A ground-state mean from energy bounds: the transverse-field Ising model on an infinite comb

Each site has a spin ½ with Pauli matrices X, Y, Z, and a string is a product of these. H is the sum of h over all shifts of the site numbers by multiples of 2. Its ground-state energy is e₀ for each copy of h. Enclose ⟨O⟩ in any ground state that those shifts leave unchanged, for
  (a) h = Z₁Z₂ + Z₁Z₃ − 5X₁ − 5X₂
    O = −Z₁Z₂ − Z₁Z₃
  (b) h = −Z₁Z₂ + 3Z₁Z₃ − X₁ − X₂
    O = X₁ + X₂
  (c) h = Z₁Z₂ + Z₁Z₃ − 4X₁ − X₂
    O = −Z₁Z₂ − Z₁Z₃
  (d) h = Z₁Z₂ + Z₁Z₃ − X₁ − 2X₂
    O = −Z₁Z₂ − Z₁Z₃

Bounds are rounded outwards (lower ones down, upper ones up). Percentages come from the rounded numbers as printed.

(a) For an upper bound, take the state (unnormalized, with Z = 1 on ↑), repeated every two sites:
  6|↑↑⟩ + 7|↑↓⟩ + 7|↓↑⟩ + 6|↓↓⟩ on sites 1 and 2, with ⟨X₁⟩ = ⟨X₂⟩ = 84/85, ⟨Z₁⟩ = 0, ⟨Z₁Z₂⟩ = −13/85
A term's mean is the product of its parts' means in the blocks. This gives ⟨h⟩ = −13/85 − 5·(84/85) − 5·(84/85) = −853/85 ≤ −10.0352.

From here on, consider only states that H's shifts leave unchanged, so that a string and its shifts have the same mean. If K = h + λO has ⟨K⟩ ≥ L in every such state, then in a ground state λ⟨O⟩ is at least L minus the trial energy.

For λ = 1, K = −5X₁ − 5X₂. On any set of mutually anticommuting strings P, Σ⟨P⟩² ≤ 1, because the operator Σ⟨P⟩P has the mean Σ⟨P⟩² and squares to that same number. These inequalities can be added with weights. The weighted sets
  1 × {X₁}
  1 × {X₂}
add up to ⟨X₁⟩² + ⟨X₂⟩² ≤ 2. By Cauchy–Schwarz, with each squared coupling divided by its coefficient in that sum,
  ⟨K⟩² ≤ 2·(25 + 25) = 100,
so ⟨O⟩ ≥ (−√100 + 10.0352) ≥ 0.035.

For λ = −1, K = 2Z₁Z₂ + 2Z₁Z₃ − 5X₁ − 5X₂. The weighted sets
  1 × {Z₁Z₂, X₂}
  1 × {Z₁Z₃, X₁}
add up to ⟨Z₁Z₂⟩² + ⟨Z₁Z₃⟩² + ⟨X₁⟩² + ⟨X₂⟩² ≤ 2. By Cauchy–Schwarz,
  ⟨K⟩² ≤ 2·(4 + 4 + 25 + 25) = 116,
so ⟨O⟩ ≤ (√116 − 10.0352) ≤ 0.736.

Hence 0.035 ≤ ⟨O⟩ ≤ 0.736, which is 18% of [−2, 2]. Numerically (uncertified, on a ring of 12 sites) ⟨O⟩ ≈ 0.202.

(b) For an upper bound, start from the uniform mixture with Z₁Z₂ = 1, Z₁Z₃ = −1, repeated every two sites. With c = cos θ and s = sin θ, U = exp(iθG/2) has U†PU = cP + i·sPG if P anticommutes with G. Apply U, with all its repeats, for
  G = Z₁Y₂, c₁ = 21/29, s₁ = −20/29
Only products of the fixed strings have nonzero means in the starting state, so ⟨Z₁Z₂⟩ = c₁ = 21/29, ⟨Z₁Z₃⟩ = −1, ⟨X₁⟩ = 0, ⟨X₂⟩ = −s₁ = 20/29. This gives ⟨h⟩ = −21/29 + 3·(−1) − 20/29 = −128/29 ≤ −4.4137.

For λ = 1/2, K = −Z₁Z₂ + 3Z₁Z₃ − (1/2)X₁ − (1/2)X₂. The weighted sets
  3 × {Z₁Z₂, X₂}
  8 × {Z₁Z₃, X₁}
add up to 3⟨Z₁Z₂⟩² + 8⟨Z₁Z₃⟩² + 8⟨X₁⟩² + 3⟨X₂⟩² ≤ 11. By Cauchy–Schwarz,
  ⟨K⟩² ≤ 11·(1/3 + 9/8 + (1/4)/8 + (1/4)/3) = 1661/96,
so ⟨O⟩ ≥ (−√(1661/96) + 4.4137)/(1/2) ≥ 0.508.

For λ = −1, K = −Z₁Z₂ + 3Z₁Z₃ − 2X₁ − 2X₂. The weighted sets
  3 × {Z₁Z₂, X₂}
  5 × {Z₁Z₃, X₁}
add up to 3⟨Z₁Z₂⟩² + 5⟨Z₁Z₃⟩² + 5⟨X₁⟩² + 3⟨X₂⟩² ≤ 8. By Cauchy–Schwarz,
  ⟨K⟩² ≤ 8·(1/3 + 9/5 + 4/5 + 4/3) = 512/15,
so ⟨O⟩ ≤ (√(512/15) − 4.4137) ≤ 1.429.

Hence 0.508 ≤ ⟨O⟩ ≤ 1.429, which is 23% of [−2, 2]. Numerically ⟨O⟩ ≈ 0.864.

(c) For an upper bound, take the state, repeated every two sites:
  4|↑↑⟩ + 5|↑↓⟩ + 5|↓↑⟩ + 4|↓↓⟩ on sites 1 and 2, with ⟨X₁⟩ = ⟨X₂⟩ = 40/41, ⟨Z₁⟩ = 0, ⟨Z₁Z₂⟩ = −9/41
This gives ⟨h⟩ = −9/41 − 4·(40/41) − 40/41 = −209/41 ≤ −5.0975.

For λ = 1, K = −4X₁ − X₂. The weighted sets
  4 × {X₁}
  1 × {X₂}
add up to 4⟨X₁⟩² + ⟨X₂⟩² ≤ 5. By Cauchy–Schwarz,
  ⟨K⟩² ≤ 5·(16/4 + 1) = 25,
so ⟨O⟩ ≥ (−√25 + 5.0975) ≥ 0.097.

For λ = −1, K = 2Z₁Z₂ + 2Z₁Z₃ − 4X₁ − X₂. The weighted sets
  3 × {Z₁Z₂, X₁}
  2 × {Z₁Z₂, X₂}
  5 × {Z₁Z₃, X₁}
add up to 5⟨Z₁Z₂⟩² + 5⟨Z₁Z₃⟩² + 8⟨X₁⟩² + 2⟨X₂⟩² ≤ 10. By Cauchy–Schwarz,
  ⟨K⟩² ≤ 10·(4/5 + 4/5 + 16/8 + 1/2) = 41,
so ⟨O⟩ ≤ (√41 − 5.0975) ≤ 1.306.

Hence 0.097 ≤ ⟨O⟩ ≤ 1.306, which is 30% of [−2, 2]. Numerically ⟨O⟩ ≈ 0.338.

(d) For an upper bound, take these blocks side by side, repeated every four sites:
  |↑↑⟩ + |↑↓⟩ + 5|↓↑⟩ + 3|↓↓⟩ on sites 1 and 2, with ⟨X₁⟩ = 4/9, ⟨Z₁⟩ = −8/9, ⟨X₂⟩ = 8/9, ⟨Z₁Z₂⟩ = −4/9
  3|↑↑⟩ + 5|↑↓⟩ + |↓↑⟩ + |↓↓⟩ on sites 3 and 4, with ⟨X₃⟩ = 4/9, ⟨Z₃⟩ = ⟨X₄⟩ = 8/9, ⟨Z₃Z₄⟩ = −4/9
The terms of h and of its shift by 2 give e₀ ≤ [−4/9 + (−8/9)·(8/9) − 4/9 − 2·(8/9) − 4/9 + (8/9)·(−8/9) − 4/9 − 2·(8/9)]/2 = −280/81 ≤ −3.4567.

For λ = 1/2, K = (1/2)Z₁Z₂ + (1/2)Z₁Z₃ − X₁ − 2X₂. The weighted sets
  2 × {Z₁Z₂, X₂}
  1 × {Z₁Z₃, X₁}
add up to 2⟨Z₁Z₂⟩² + ⟨Z₁Z₃⟩² + ⟨X₁⟩² + 2⟨X₂⟩² ≤ 3. By Cauchy–Schwarz,
  ⟨K⟩² ≤ 3·((1/4)/2 + (1/4)/1 + 1 + 4/2) = 81/8,
so ⟨O⟩ ≥ (−√(81/8) + 3.4567)/(1/2) ≥ 0.549.

For λ = −1, K = 2Z₁Z₂ + 2Z₁Z₃ − X₁ − 2X₂. The weighted sets
  5 × {Z₁Z₂, X₂}
  4 × {Z₁Z₃, X₁}
add up to 5⟨Z₁Z₂⟩² + 4⟨Z₁Z₃⟩² + 4⟨X₁⟩² + 5⟨X₂⟩² ≤ 9. By Cauchy–Schwarz,
  ⟨K⟩² ≤ 9·(4/5 + 4/4 + 1/4 + 4/5) = 513/20,
so ⟨O⟩ ≤ (√(513/20) − 3.4567) ≤ 1.608.

Hence 0.549 ≤ ⟨O⟩ ≤ 1.608, which is 26% of [−2, 2]. Numerically ⟨O⟩ ≈ 1.092.